Lower bounds from smaller clusters, for charges (+3, −2, −2, −2, +3) of masses (2, 2, 2, 2, 1)

Five point charges move in continuous three-dimensional space, with H = Σ pᵢ²/2mᵢ + Σᵢ<ⱼ qᵢqⱼ/rᵢⱼ and ħ = 1. Particles 1 to 5 have charges +3, −2, −2, −2, +3 and masses 2, 2, 2, 2, 1. E is the bottom of the spectrum, at zero total momentum. No exclusion principle is imposed, as if identical particles were bosons or all had different internal states. Labels such as 12 name groups of particles. Bound E by splitting H.

Bounds are rounded outwards (lower ones down, upper ones up), with each ν in the sums over pairs rounded down. Gaps, and percentages of them, come from the printed numbers.

If H is split into pieces, E is at least the sum of their ground energies. An attraction −g/r with kinetic energy νk²/2, where the momentum k is conjugate to the separation, has the ground energy −g²/(2ν). An isolated pair has ν = 1/mᵢ + 1/mⱼ:
attracting pairs | g | ν | energy alone
12, 13, 14 | 6 | 1 | −18
25, 35, 45 | 6 | 1.5 | −12

Drop the repulsions (15, 23, 24, 34) and divide each particle's kinetic energy equally among its attractions. Rounded down, the pairs get ν₁₂ = ν₁₃ = ν₁₄ = 5/12; ν₂₅ = ν₃₅ = ν₄₅ = 7/12, so E ≥ −½[3 × 36/(5/12) + 3 × 36/(7/12)] ≥ −222.18. Better, particle 1 gives 1/3 to 12, 1/3 to 13 and 1/3 to 14; 2 gives 0.67 to 12 and 0.33 to 25; 3 gives 0.67 to 13 and 0.33 to 35; 4 gives 0.67 to 14 and 0.33 to 45; 5 gives 1/3 to 25, 1/3 to 35 and 1/3 to 45. Then ν₁₂ = ν₁₃ = ν₁₄ = 0.5016; ν₂₅ = ν₃₅ = ν₄₅ = 0.4983, and E ≥ −½[3 × 36/0.5016 + 3 × 36/0.4983] ≥ −216.03.

At zero total momentum p₁ can be eliminated, and any combination Σcₙpₙ with cⱼ − cᵢ = 1 (and c₁ = 0) is conjugate to the separation of i and j. A semidefinite program picks
k₁₂ = p₂ + 0.34p₃ + 0.34p₄ + 0.49p₅, ν₁₂ = 0.702
k₁₃ = 0.34p₂ + p₃ + 0.34p₄ + 0.49p₅, ν₁₃ = 0.702
k₁₄ = 0.34p₂ + 0.34p₃ + p₄ + 0.49p₅, ν₁₄ = 0.702
k₂₅ = −0.37p₂ + 0.11p₃ + 0.11p₄ + 0.63p₅, ν₂₅ = 0.826
k₃₅ = 0.11p₂ − 0.37p₃ + 0.11p₄ + 0.63p₅, ν₃₅ = 0.826
k₄₅ = 0.11p₂ + 0.11p₃ − 0.37p₄ + 0.63p₅, ν₄₅ = 0.826
To three decimals, Σνk² is 0.997p₂² + 0.997p₃² + 0.997p₄² + 1.489p₅² + 1.003p₂·p₃ + 1.003p₂·p₄ + p₂·p₅ + 1.003p₃·p₄ + p₃·p₅ + p₄·p₅, and twice the kinetic energy is p₂² + p₃² + p₄² + 1.5p₅² + p₂·p₃ + p₂·p₄ + p₂·p₅ + p₃·p₄ + p₃·p₅ + p₄·p₅. Unrounded, the latter minus the former is positive semidefinite. So E ≥ −½[3 × 36/0.702 + 3 × 36/0.826] ≥ −142.30.

A triple can also keep part of a repulsion. Each takes a positive part of the kinetic form, which fixes its three ν (rounded here, with their shares of the isolated values; the rest of each is spent in triples that lack that pair). Its energy is at least inf (hφ)/φ for its Hamiltonian h and any φ > 0 (Barta). Here log φ is a polynomial of 255 terms in compactified distances, and Bernstein expansions verify the infimum. With optimized shares:
123 (and likewise 124, 134): potential −1.83/r₁₂ − 1.83/r₁₃ + 2.12/r₂₃, with ν₁₂ = 0.2712 (27%), ν₁₃ = 0.2712 (27%), ν₂₃ = 0.0327 (3.3%). Its pair 12 alone would have −6.174, and the triple is above −6.225.
125 (and likewise 135, 145): potential −2.34/r₁₂ − 2.7/r₂₅ + 3/r₁₅, with ν₁₂ = 0.3825 (38%), ν₂₅ = 0.5074 (34%), ν₁₅ = 0.0277 (1.8%). Its pair 25 alone would have −7.184, and the triple is above −7.233.
235 (and likewise 245, 345): potential −1.65/r₂₅ − 1.65/r₃₅ + 1.88/r₂₃, with ν₂₅ = 0.3488 (23%), ν₃₅ = 0.3488 (23%), ν₂₃ = 0.0097 (0.97%). Its pair 25 alone would have −3.903, and the triple is above −4.078.
So E ≥ −3 × 6.225 − 3 × 7.233 − 3 × 4.078 ≥ −52.61.

From above, 300 correlated Gaussians give E ≤ −39.82, in ball arithmetic. Relative to that energy:
pieces | E ≥ | gap | seconds
pairs, equal shares | −222.18 | 458% | –
pairs, tuned shares | −216.03 | 443% | –
pairs, mixed momenta | −142.30 | 257% | 0.03
triples | −52.61 | 32% | 56
Thus −52.61 ≤ E ≤ −39.82, from the row for triples. Triples close 88% of the gap that pairs leave.

The rest is uncertified. The triples' own trial energies add up to −52.26, so up to about 2.7% of their gap comes from bounding them, and the rest from the splitting. With the repulsions dropped, the best triples would give about −138. In the Gaussian state the repulsion is 21.4 (15) and 30.8 (23, 24, 34), or 51% of the pairs' gap of 102.48. Each triple's mean in that state exceeds its bound. The last column is the loss, relative to |E|, of the best splitting without that triple and its copies.
triple | mean | excess, over all copies | loss without it
123 (×3) | −5.002 | 3.669 | 51%
125 (×3) | −5.839 | 4.182 | 66%
235 (×3) | −2.435 | 4.929 | 36%

The relaxations' optimal ⟨1/r⟩, beside the Gaussian state's:
pairs | coupling | pairs' optimum | triples' optimum | Gaussians
12, 13, 14 | −6 | 8.55 | 4.4 | 4.16
15 | +9 | dropped | 1.8 | 2.38
23, 24, 34 | +4 | dropped | 1.8 | 2.57
25, 35, 45 | −6 | 7.26 | 3.5 | 3.17